Onsager's lower bound for Ni²⁵⁺

Ni²⁵⁺ (lithium-like nickel) has 3 electrons and a fixed nucleus, with H = Σᵢ(−½∇ᵢ² − 28/rᵢ) + W (continuum, nonrelativistic, atomic units), where W sums 1/rᵢⱼ over 3 pairs. Bound its lowest energy E by replacing W with a one-electron potential.

Bounds are rounded outwards (lower ones down, upper ones up). Gaps and percentages come from the printed numbers.

The Hartree–Fock determinant 1s² 2s ²S gives E ≤ −853.7. Its repulsion, 28.0, is a spherical Hartree energy of 47.8 less X = 19.8 for exchange and self-interaction. Dropping W leaves hydrogenic shells with 2 and 1 electrons, so E ≥ −28²(2/2 + 1/8) = −882.0.

Smear each electron into a unit cloud ∝ exp(−|x − xᵢ|²/s²). By Newton's theorem two clouds repel by at most 1/rᵢⱼ, and the 3 clouds minus any screening charge σ have positive Coulomb energy, a square that we drop. If σ is a sum of Gaussians with charges q and radii a,

W ≥ Σᵢu(rᵢ) − D,  u(r) = Σq erf(r/√(a² + s²))/r − 1/(√(2π)s),  D = ΣΣqq′/√(π(a² + a′²)).

The electrons are now independent, so E is at least the sum of the 3 lowest levels of −½∇² − 28/r + u, less D. One Gaussian, with q = 2.89, a = 0.12 and s = 0.083, makes u = 2.89 erf(r/√0.021289)/r − 1/(0.083√(2π)) and D = 2.89²/(0.12√(2π)) ≤ 27.77. Sturm counts bound the levels from below, per electron: 1s² −375.65, 2s −89.47, so E ≥ −840.77 − 27.77 ≥ −868.6.

Mean radii run from 0.054 to 0.22, so let each electron take, at each r, the allowed s that makes u largest. Each row refits the parameters (the first four rows start from the later ones), and its gap is measured from −853.7.

Gaussians in σ | total charge | allowed widths | E ≥ | gap | gap/X | seconds
1 | 2.89 | 0.083 | −868.6 | 14.9 | 0.753 | 0.6
2 | 3 | 0.081 | −868.4 | 14.7 | 0.742 | 0.3
2 | 3.01 | 0.058, 0.14 | −866.6 | 12.9 | 0.652 | 0.3
2 | 2.98 | 0.053, 0.083, 0.16 | −866.3 | 12.6 | 0.636 | 0.4
1 | 2.6 | all | −866.4 | 12.7 | 0.641 | 0.3
2 | 2.97 | all | −865.9 | 12.2 | 0.616 | 0.4

Of the first row's gap, more Gaussians alone remove 1.3%, free widths alone 15%, and both 18%.

With the single width 0.081, (q, a) = (1.81, 0.091), (1.19, 0.2) gives D ≤ 28.25 and, per electron, the lower bounds 1s² −375.33, 2s −89.48, so E ≥ −840.14 − 28.25 ≥ −868.4.

The last row's (q, a) = (1.76, 0.063), (1.21, 0.21) gives D ≤ 33.36 (the unrounded sum of self-energies near 19.6, 2.78 and a cross term near 11.0). At a few radii, with one term for each Gaussian and the smeared electron's self-energy last, adding the terms as rounded:

r | best s | u(r) | screened charge 28 − ru
0.05 | 0.054 | 21.3 + 6.2 − 7.4 = 20.1 | 27.0
0.1 | 0.078 | 14.8 + 5.7 − 5.1 = 15.4 | 26.5
0.2 | 0.14 | 8.2 + 4.5 − 2.8 = 9.9 | 26.0
0.5 | 0.34 | 3.38 + 2.23 − 1.17 = 4.44 | 25.8

Its lowest levels, beside those of the bare nucleus:

subshell | electrons | −28²/2n² | level ≥ | running sum
1s | 2 | −392 | −372.32 | −744.64
2s | 1 | −98.0 | −87.90 | −832.54

So E ≥ −832.54 − 33.36 ≥ −865.9, and the gap of 12.2 is 1.4% of the upper bound's size and 44% of the repulsion. Deleting each Gaussian in turn, without refitting, costs 12 and 2.7.

Evaluating each step in the determinant splits the gap (uncertified):

source | first row | last row
smearing | 10.30 | 7.58
square: clouds about their mean | 4.29 | 4.51
square: that mean minus σ | 0.15 | 0.01
the rest: orbital relaxation, mesh and rounding | 0.16 | 0.10

The hole energy, u minus the potential of σ, stands in for exchange. Per electron:

orbital | ⟨r⟩ | s there | exchange | hole energy | ratio
1s | 0.054 | 0.055 | −8.77 | −11.8 | 1.3
2s | 0.22 | 0.15 | −2.29 | −4.26 | 1.9

Summed over the determinant's electrons, hole energies overshoot exchange by 6.1 and 2.0 in shells n = 1 and 2. The gap is 14% of the 2s orbital's binding energy, 87.1.